Bose–Hubbard model on the square bilayer at filling 3

Each site of the infinite square bilayer (one layer directly above the other) holds any number of bosons, n = b†b. A site has 4 in-plane bonds and 1 interlayer bond.
H = −Σ_in-plane K_ij − Σ_interlayer K_ij + Σ u_i, with K_ij = b_i†b_j + h.c. and u = 20n(n − 1).
Bound e, the lowest energy per site at mean density ⟨n⟩ = 3.

Bounds and percentage ranges are rounded outwards (lower ends down, upper ends up). Gaps and other percentages come from the printed numbers.

Anderson's bound writes H as a sum of overlapping cluster Hamiltonians h, each at least its lowest level. A chemical potential handles the density: replacing u by v = u − 90n shifts e by −270. Each h conserves N = Σ n, so small N can be diagonalized (levels at or near the minimum are rounded down, to certified floors). For the tail of large N, h is bounded by a sum of one-site floors, since ±K_ij ≤ n_i + n_j.
An in-plane bond has h = −K₁₂ + 0.2(v₁ + v₂). On |3, 3⟩, |4, 2⟩, |5, 1⟩, |6, 0⟩ (symmetrized) it is [−60, −2√6, 0, 0; −2√6, −52, −√10, 0; 0, −√10, −28, −√6; 0, 0, −√6, 12]. For N = 0…6 the lowest levels are 0, −19, −36.472, −48.165, −57.306, −61.414, −62.3792. For whole n the floor is 4n² − 23n ≥ 5n − 48 on each end, so h ≥ 5N − 96, which is at least −61 from N = 7 on.
An interlayer bond has the same h as an in-plane bond.
So e ≥ 270 + 2 × (−62.3792) + 1/2 × (−62.3792) ≥ 114.052.

For the star of bonds around a site, let h be 0.63u − 61.1n at the centre, plus the mean of 0.3u − 26.9n − 2K over its 4 in-plane neighbours, plus 0.07u − 6.7n − 0.5K for its interlayer neighbour. For N = 0…23 the lowest levels are 0, −61.123, −97.086, −108.508, −115.952, −123.086, −129.955, −136.544, −142.763, −147.504, −151.796, −155.715, −159.253, −162.312, −164.293, −165.733, −166.725, −167.269, −167.2822, −166.458, −165.042, −163.124, −160.713, −157.75. For whole n the floor is 12.6n² − 76.2n ≥ 4.1n − 127.5 on the centre, 1.5n² − 8.725n ≥ 4.1n − 27.3 on each of 4 tips and 1.4n² − 8.6n ≥ 4.1n − 28.5 on one tip, so h ≥ 4.1N − 265.2, which is at least −166.8 from N = 24 on. The stars add up to H with u replaced by u − 94.7n, so e ≥ 284.1 − 167.2822 ≥ 116.817.

Trial states bound e from above. The best Gutzwiller product of one-site states that was found has probabilities P(0), P(1), … ≈ <0.001, 0.001, 0.123, 0.753, 0.121, 0.002, <0.001, … with |⟨b⟩| = 1.19. From its unrounded amplitudes, on-site energy 125.1648 and hopping −7.0275 give e ≤ 118.138. Products of clusters of 2 sites, holding all the interlayer bonds, give 118.056. Those of 4 sites, holding 1/4 of the in-plane bonds and all the interlayer bonds, give 117.968.

In the table, a cluster's bonds first have equal weights within a class, each with its share of its ends. Then each u, n and bond gets its own weight. The chemical potential is optimized for every entry. Sectors up to the listed N are certified one by one, on symmetric states, which hold the lowest level by Perron–Frobenius. Gaps from the reweighted bounds to 117.968 are relative to T = 7.05, the size of the hopping energy in the cluster product.
clusters | sites | N ≤ | states in the largest sector | e ≥ (equal) | e ≥ (reweighted) | gap | seconds
bonds | 2, 2 | 24 | 13 | 114.052 | 114.052 | 56% | 0.2
4-rings | 4, 4 | 16 | 249 | 115.924 | 115.937 | 29% | 0.6
stars | 6 | 23 | 6897 | 116.731 | 116.837 | 16% | 5

Once averaged over the lattice's symmetries, a state has the same ⟨n⟩, ⟨u⟩ and ⟨K⟩ throughout each class, and reweighting exploits that. The optimum of the equally weighted stars has these uncertified averages:
part | averages | its best share of the class's u or K
α: 1 site of degree 5 | ⟨n⟩ = 3.00, ⟨u⟩ = 124.92 | 0.63
β: 4 sites of degree 1 | ⟨n⟩ = 3.00, ⟨u⟩ = 123.34 | 0.30
γ: 1 site of degree 1 | ⟨n⟩ = 3.00, ⟨u⟩ = 123.34 | 0.07
4 in-plane bonds α–β | ⟨K⟩ = 2.96 | 1.00
1 interlayer bond α–γ | ⟨K⟩ = 2.96 | 1.00
After reweighting, ⟨u⟩ = 124.36 on sites, ⟨K⟩ = 3.01 on in-plane bonds and ⟨K⟩ = 3.01 on interlayer bonds. Leaving the weights of n or of u unoptimized gives 116.744 or 116.731. With all weights free, also making equivalent sites agree on every P(n) up to n = 6 adds nothing visible. At the reweighted optimum (116.837) the 6-site cluster has N = 18, and P(n) ≈ <0.001, 0.001, 0.104, 0.790, 0.103, 0.002, <0.001, … on a site of degree 5, against <0.001, 0.001, 0.120, 0.760, 0.117, 0.002, <0.001, … in the cluster product. Thus 116.837 ≤ e ≤ 117.968, and the Gutzwiller bound is too high by 2.4% to 19% of T.

With the hopping scaled by s, using reweighted 4-rings:
s | e ≥ | Gutzwiller e ≤ | its largest |⟨b⟩|
1/4 | 119.762 | 120.000 | 0
1/2 | 119.020 | 120.000 | 0
3/4 | 117.733 | 119.586 | 0.92
5/4 | 113.746 | 116.179 | 1.30
3/2 | 111.280 | 113.928 | 1.37
2 | 105.831 | 108.895 | 1.45
As e is concave in s, the true hopping energy at s = 1 is at least (105.831 − 117.968)/1 = −12.137 and at most (117.968 − 119.762)/0.75 = −2.392.